Three bosons in a triple well, in one dimension

Three bosons (ħ = m = 1) move in the continuum on the whole line, in the potential v(x) = −4/cosh²((x + 2.5)/0.75) − 5/cosh²(x/0.75) − 4.5/cosh²((x − 2.5)/0.75). They have the softened dipolar repulsion w(r) = 0.5/(r² + 0.5625)^(3/2). E is the lowest level, and E′ the second level.

Bounds, including those on v, orbital energies and Onsager's cost, are rounded outwards (lower ones down, upper ones up). Gaps come from the printed numbers.

Cutting the line at ±6 with Neumann conditions can only lower E, and v ≥ −0.002 outside. With one, two or three particles out there, their repulsion dropped and the rest bounded as below, the energy is at least −6.323 − 0.002 = −6.325, −3.388 − 2 × 0.002 = −3.392 or −3 × 0.002 = −0.006. So a lower bound for |x| < 6 holds on the whole line, up to −6.325.

Inside the cuts, orbitals 1 to 4 have energies of at least −3.388, −2.944, −2.563, −1.098. Dropping w gives E ≥ −3 × 3.388 = −10.164.

Onsager: w is positive definite, so the three particles with countercharges 0.3, 1.2 and 0.7 at −2.5, 0 and 2.5 have energy ≥ 0, self-terms included. In place of their repulsion, v gains 0.3w(|x + 2.5|) + 1.2w(|x|) + 0.7w(|x − 2.5|), at a cost of ½(3 + 0.3² + 1.2² + 0.7²)w(0) + 1.2w(2.5) + 0.21w(5) ≤ 3.010. The new levels inside the cuts give E ≥ −3 × 2.410 − 3.010 = −10.240, worse than dropping w.

A preliminary trial state gives E ≤ −8.99. Bazley's inequality w ≥ P[P(w + c)⁻¹P]⁻¹P − c holds for any projection P and shift c > 0. If P keeps the orbital products with energy under the cutoff −8.99 + 3c, all others stay at or above −8.99, and a finite matrix gives the bound. Projected singly, the pairs in the orbitals (1,1,1), even or odd under exchange, would trade means for harmonic means:
pair | number | ⟨w⟩ | 1/⟨1/(w + 0.02)⟩ − 0.02
(1,1) even | 3 | 0.707 | 0.351
First order is about −10.164 + 3 × 0.707 ≈ −8.043. The cutoff −8.93 keeps four states and gives −9.238. The best trial state's main configurations in the first eight orbitals have these uncertified weights.
orbitals | energy | in that matrix's lowest state | in the best trial state
(1,1,2) | −2 × 3.388 − 2.944 = −9.720 | 0.8476 | 0.7067
(1,2,3) | −3.388 − 2.944 − 2.563 = −8.895 | left out | 0.1371
(1,1,1) | −3 × 3.388 = −10.164 | 0.1406 | 0.1076
(1,1,3) | −2 × 3.388 − 2.563 = −9.339 | 0.0067 | 0.0410
(2,2,3) | −2 × 2.944 − 2.563 = −8.451 | left out | 0.0018
(1,2,2) | −3.388 − 2 × 2.944 = −9.276 | 0.0051 | 0.0010
(1,1,4) | −2 × 3.388 − 1.098 = −7.874 | left out | 0.0007
all others | – | under 0.0005 | 0.0041

Rayleigh–Ritz with walls at ±6 gives upper bounds, and gaps are relative to w's effect, 1.17.
c | cutoff | Neumann states | lower | upper | gap | time
0.02 | −8.93 | 4 | −9.24 | −8.93 | 26% | 50 ms
0.5 | −7.49 | 11 | −9.069 | −8.979 | 7.7% | 50 ms
1 | −5.99 | 29 | −9.031 | −8.981 | 4.3% | 60 ms
2 | −2.99 | 99 | −9.004 | −8.991 | 1.1% | 70 ms
3 | 0.01 | 240 | −8.9976 | −8.9931 | 0.38% | 0.11 s
7 | 12.01 | 1219 | −8.99449 | −8.99419 | 0.026% | 1.1 s
So −8.99449 ≤ E ≤ −8.99419. Removing particles in turn leaves two particles in [−6.32233, −6.32231], costing 2.67186 to 2.67218, then one particle in [−3.38782, −3.38780], costing 2.93449 to 2.93453.

The same method encloses the other states.
state | bound without w (inside the cuts) | main orbitals and weight | lower | upper | minus E
second level | −9.720 | (1,2,3), 60% | −8.78250 | −8.78235 | [0.21169, 0.21214]
third level | −9.339 | (1,1,3), 66% | −8.52342 | −8.52303 | [0.47077, 0.47146]

Other repulsions give:
w | E | E′ − E
0.05/(r² + 0.5625)^(3/2) | [−9.95598, −9.95591] | [0.33002, 0.33013]
0.125/(r² + 0.5625)^(3/2) | [−9.67732, −9.67707] | [0.21354, 0.21401]
0.25/(r² + 0.5625)^(3/2) | [−9.37873, −9.37825] | [0.29395, 0.29520]
0.75/(r² + 0.5625)^(3/2) | [−8.80918, −8.80889] | [0.28589, 0.29548]